Certifying the spin gap of a C₁₂H₁₀ non-Kekulé diradical with one square and one pentagon in the Hubbard model

The molecule is C₁₂H₁₀, with the SMILES [CH2]C1=CC(=C)C(C2=CC([CH2])=C2)=C1. Its 12 carbons, numbered in that order, have one π orbital each, and the 13 bonds are 1–2–3–4–5, 6–7–8–9–10, 2–12, 4–6, 6–12, 7–11 and 9–11. The Hamiltonian is H = −t Σ hᵢⱼ + U Σ nᵢ↑nᵢ↓, where hᵢⱼ = Σσ (c†ᵢσ cⱼσ + h.c.) hops along a bond. Here t = 1 and U = 2, so energies are in units of t.

For 12 π electrons in this finite lattice model, E(S) is the lowest energy with total spin S. Which spin lies lowest, and by how much?

Bounds are rounded outwards (lower ones down, upper ones up). Gaps and ratios come from the rounded numbers.

The Hückel levels are −2.4251, −2.0495, −1.2843, −1, −0.4272, 0 (twice), 0.3397, 0.8132, 1.7805, 1.9065 and 2.3463, so 12 free electrons leave an open shell, with two in the two orbitals at 0. That level is spanned by |1⟩ − |3⟩ + |5⟩ and |8⟩ − |11⟩, which share no atom. The odd ring on atoms 2, 3, 4, 6 and 12 puts the graph outside Lieb's theorem. The table has the first four of the seven possible spins.

S | multiplets | free electrons | E(S) ≤ (Lanczos vector)
0 | 226,512 | −14.37 | −9.6963
1 | 382,239 | −14.37 | −9.6879
2 | 196,625 | −13.61 | −9.2726
3 | 44,044 | −11.79 | −8.0618

The trial states suggest Δ = E(1) − E(0) ≈ 0.0084, but a positive lower bound on Δ needs a lower bound on E(1) above −9.6963. We minimize ⟨H⟩ over moments for which ⟨A†B⟩ is a positive semidefinite matrix, and verify the dual solution in interval arithmetic. The sector enters as ⟨A†Z⟩ = 0 for Z = Σnᵢ − 12 and the total Sᶻ − S and S⁺, which annihilate a multiplet's top state. Moments are averaged over the symmetry (8↔11). Rung 0 draws A and B from 1, cᵢσ, nᵢ, nᵢ↑nᵢ↓, cᵢ↑cᵢ↓ and the spins Sᵢ, and each later rung adds a family, all together with adjoints, spin-rotated images and i ↔ j.

rung | added | moments | seconds | E(0) ≥ | E(1) ≥ | Δ ≥ | Δ ≤
0 | – | 413 and 758 | 0.9 | −14.3440 | −14.3417 | −4.6454 | 4.6561
1 | nᵢ↓cᵢ↑ on the 12 atoms | 580 and 1092 | 1.6 | −10.5092 | −10.3361 | −0.6398 | 0.8213
2 | Sᶻᵢcⱼ↑ + S⁻ᵢcⱼ↓ on the 13 bonds | 1200 and 2376 | 10 | −10.0316 | −9.9634 | −0.2671 | 0.3437
3 | nᵢcⱼ↑ on the 13 bonds | 2169 and 4345 | 49 | −10.0104 | −9.9364 | −0.2401 | 0.3225

No rung proves Δ > 0: the last leaves 0.2485 between the bounds on E(1), which is 30 times the expected gap. The differences of each rung's two lower bounds, 0.1731, 0.0682 and 0.0740 from rung 1 on, are only estimates. At rung 1, a rotation-invariant mixture with only ⟨S²⟩ ≥ 2 has 580 moments and gives E(1) ≥ −10.5092, a loss of 0.1731. Keeping Sᶻ = 1 but dropping the condition on S⁺ gives −10.3361, with no loss at these digits.

Some uncertified moments at rung 3, beside the symmetry-averaged trial states', are:

moment | S = 0, optimum | S = 0, trial | S = 1, optimum | S = 1, trial
⟨Sᶻ₁⟩ | 0.000 | 0.000 | 0.166 | 0.181
⟨Sᶻ₂⟩ | 0.000 | 0.000 | −0.026 | −0.043
⟨Sᶻ₃⟩ | 0.000 | 0.000 | 0.174 | 0.222
⟨Sᶻ₄⟩ | 0.000 | 0.000 | −0.030 | −0.055
⟨Sᶻ₅⟩ | 0.000 | 0.000 | 0.165 | 0.206
⟨Sᶻ₆⟩ | 0.000 | 0.000 | 0.018 | 0.011
⟨Sᶻ₇⟩ | 0.000 | 0.000 | −0.022 | −0.052
⟨Sᶻ₈⟩ | 0.000 | 0.000 | 0.248 | 0.273
⟨h₁₂⟩ | 1.260 | 1.301 | 1.249 | 1.330
⟨h₂₃⟩ | 1.003 | 0.997 | 0.995 | 0.983
⟨h₂,₁₂⟩ | 0.889 | 0.825 | 0.905 | 0.802
⟨h₃₄⟩ | 1.030 | 1.010 | 1.033 | 1.021
⟨h₄₅⟩ | 1.312 | 1.376 | 1.305 | 1.354
⟨h₄₆⟩ | 0.752 | 0.676 | 0.757 | 0.694
⟨h₆₇⟩ | 0.920 | 0.855 | 0.937 | 0.839
⟨h₆,₁₂⟩ | 1.305 | 1.400 | 1.262 | 1.401
electrons per orbital at −0.4272 | 1.743 | 1.814 | 1.672 | 1.818
electrons per orbital at 0.0000 | 1.007 | 1.000 | 1.008 | 1.001
electrons per orbital at 0.3397 | 0.249 | 0.197 | 0.324 | 0.192
electrons per orbital at 0.8132 | 0.109 | 0.104 | 0.110 | 0.107

For other values of U the first rungs give these lower bounds on Δ.

U | E(0) ≤ | E(1) ≤ | difference | rung 1 | rung 2
1 | −11.805 | −11.800 | 0.005 | −0.238 | −0.106
4 | −6.729 | −6.724 | 0.005 | −1.169 | −0.475
8 | −3.907 | −3.907 | 0.000 | −1.222 | −0.450
16 | −2.056 | −2.056 | 0.000 | −0.820 | −0.262